How much frustration a ferromagnet on the line graph of the ruby lattice survives, J = (−1, J₂, −1, −1)

Spins 1/2 sit on the infinite line graph of the ruby lattice (a site on each of its bonds, with two sites joined if those bonds meet). Its 2D cell has twelve sites (A1 to A6, B1 to B6), and B5(−1,0) is B5 shifted by (−1,0) cells. Each cell's 36 bonds form four symmetry classes:
class 1, J₁ = −1: A1–B1, A1–B2, A2–B5(−1,0), A2–B6, A3–B1, A3–B2, A4–B3, A4–B4(0,1), A5–B3(0,−1), A5–B4, A6–B5, A6–B6(1,0) (making squares)
class 2, J₂ > 0: A1–B3, A1–B6, A2–B1, A2–B3(−1,0), A3–B4, A3–B5, A4–B2, A4–B6(0,1), A5–B1, A5–B5(0,−1), A6–B2, A6–B4(1,0) (making dodecagons)
class 3, J₃ = −1: A1–A2, A1–A4, A2–A5(−1,1), A3–A5, A3–A6, A4–A6(−1,1) (making hexagons)
class 4, J₄ = −1: B1–B4, B1–B6, B2–B3, B2–B5, B3–B5, B4–B6 (making triangles)
H = Σ J Sᵢ·Sⱼ counts each bond once, with ħ = 1. Bound J₂*, the largest J₂ at which the fully polarized state is a ground state.

Bounds are rounded outwards (lower ones down, upper ones up). Gaps and percentages come from the printed bounds.

Let p₁, p₂, p₃, p₄ average the singlet projector Π = 1/4 − S·S by class. A cell's energy exceeds the polarized state's by 12p₁ − 12J₂p₂ + 6p₃ + 6p₄. Three spins obey aΠ₁₂ + bΠ₂₃ ≥ Π₁₃/(1/a + 1/b) for a, b > 0, like conductances in series. The path A1–B2–B3 spans a class-2 bond. Sharing each ferromagnetic coupling among that path's symmetry copies gives 1 to its one class-1 bond and 1/2 to its one class-4 bond. So J₂* ≥ 1/(1 + 2) = 1/3.

To test a magnon, tilt the spins by small angles proportional to u = 0, 0, 0, 0, 0, 0, 0, 1, 1, 0, 1, 0 on A1, A2, A3, A4, A5, A6, B1, B2, B3, B4, B5, B6 in every cell. A bond's Π is then proportional to (Δu)², and by class Σ(Δu)² is 6 × 1² = 6, 6 × 1² = 6, 0 and 0. So J₂* ≤ 6/6 = 1.

Each of these optimized states lies below the polarized one for J₂ over its entry, by interval arithmetic.
state | J₂* ≤
two magnons over 3000 nearby relative positions, with Bloch phases (0°, 0°) per cell | 0.727
three magnons over 9000 nearby relative positions, with Bloch phases (0°, 0°) per cell | 0.690
four magnons over 12000 nearby relative positions, with Bloch phases (0°, 0°) per cell | 0.693

Spread the coefficients of 12p₁ − 12J₂p₂ + 6p₃ + 6p₄ over a cluster to make an operator W, perhaps with added terms whose weights cancel over equivalent places. If W ≥ 0, then summing its symmetry copies shows that no state lies below the polarized one, so J₂* ≥ J₂. Here are six of 50 clusters tried with tuned weights, each the best trade-off of bound and simplicity in its size range, except IV, picked as a weaker contrast:
I, a class-4 triangle with three of its six neighbours: B1, B4, B6, A3, A5, A6(−1,0)
II, a class-4 triangle with five of its six neighbours: B1, B4, B6, A3, A5, A6(−1,0), A1, A2
III, a triangle with eight of its nine neighbours: A5, B1, B4, A3, B6, A4(0,−1), A6(−1,0), A1, A2, B3(0,−1), A2(1,−1)
IV, a class-4 triangle with its six neighbours and three further sites: B1, B4, B6, A1, A2, A3, A5, A4(0,−1), A6(−1,0), B2, B3(0,−1), B5(−1,0)
V, a triangle with its nine neighbours and one further site: A5, B1, B4, A3, B6, A4(0,−1), A6(−1,0), A1, A2, B3(0,−1), B5(0,−1), A2(1,−1), B2(0,−1)
VI, a triangle with its nine neighbours and two further sites: A5, B1, B4, A3, B6, A4(0,−1), A6(−1,0), A1, A2, B3(0,−1), B5(0,−1), A2(1,−1), B2(0,−1), A6(0,−1)
The table has the best J₂ at which a search by Newton's method certified each, to 0.001, with the number of free weights in brackets.
cluster | sites | equal weights | tuned weights | added pair terms | added four-site terms | gap relative to 0.690 | seconds
I | 6 | 0.428 | 0.517 (6) | 0.529 (8) | 0.535 (20) | 22% | 0.4
II | 8 | 0.538 | 0.573 (11) | 0.582 (20) | not run | 16% | 0.7
III | 11 | 0.489 | 0.609 (18) | 0.610 (37) | not run | 12% | 19
IV | 12 | 0.407 | 0.605 (1) | none free | not run | 12% | 2
V | 13 | 0.562 | 0.617 (24) | 0.620 (56) | not run | 10% | 66
VI | 14 | 0.473 | 0.617 (26) | 0.621 (67) | not run | 10% | 60

At J₂ = 0.6, number the sites of IV from 1 to 12 and share out these weights evenly:
Π, class 1, total 12: 11.7 over 1–4, 1–6, 2–7, 2–8, 3–5, 3–9; 0.3 over 4–10, 5–12, 6–10, 7–11, 8–11, 9–12
Π, class 2, total −7.2: −7.2 over 1–5, 1–7, 2–6, 2–9, 3–4, 3–8
Π, class 3, total 6: 6 over 4–5, 6–7, 8–9
Π, class 4, total 6: 6 over 1–2, 1–3, 2–3
Interval Cholesky factorization proves W ≥ 0.024 outside the polarized multiplet, where it vanishes, so J₂* ≥ 0.6. The table's 0.605 comes from a separate certificate at that J₂, with the weights tuned to seven decimals.

The best lower bound is the table's entry for VI with added pair terms, whose certificate isn't printed. So 0.621 ≤ J₂* ≤ 0.690. Cluster VI closes 81% of the distance from 1/3 to 0.690. The softest single magnon found would put the threshold at 1.000, which the state of three magnons proves too high by at least 0.310.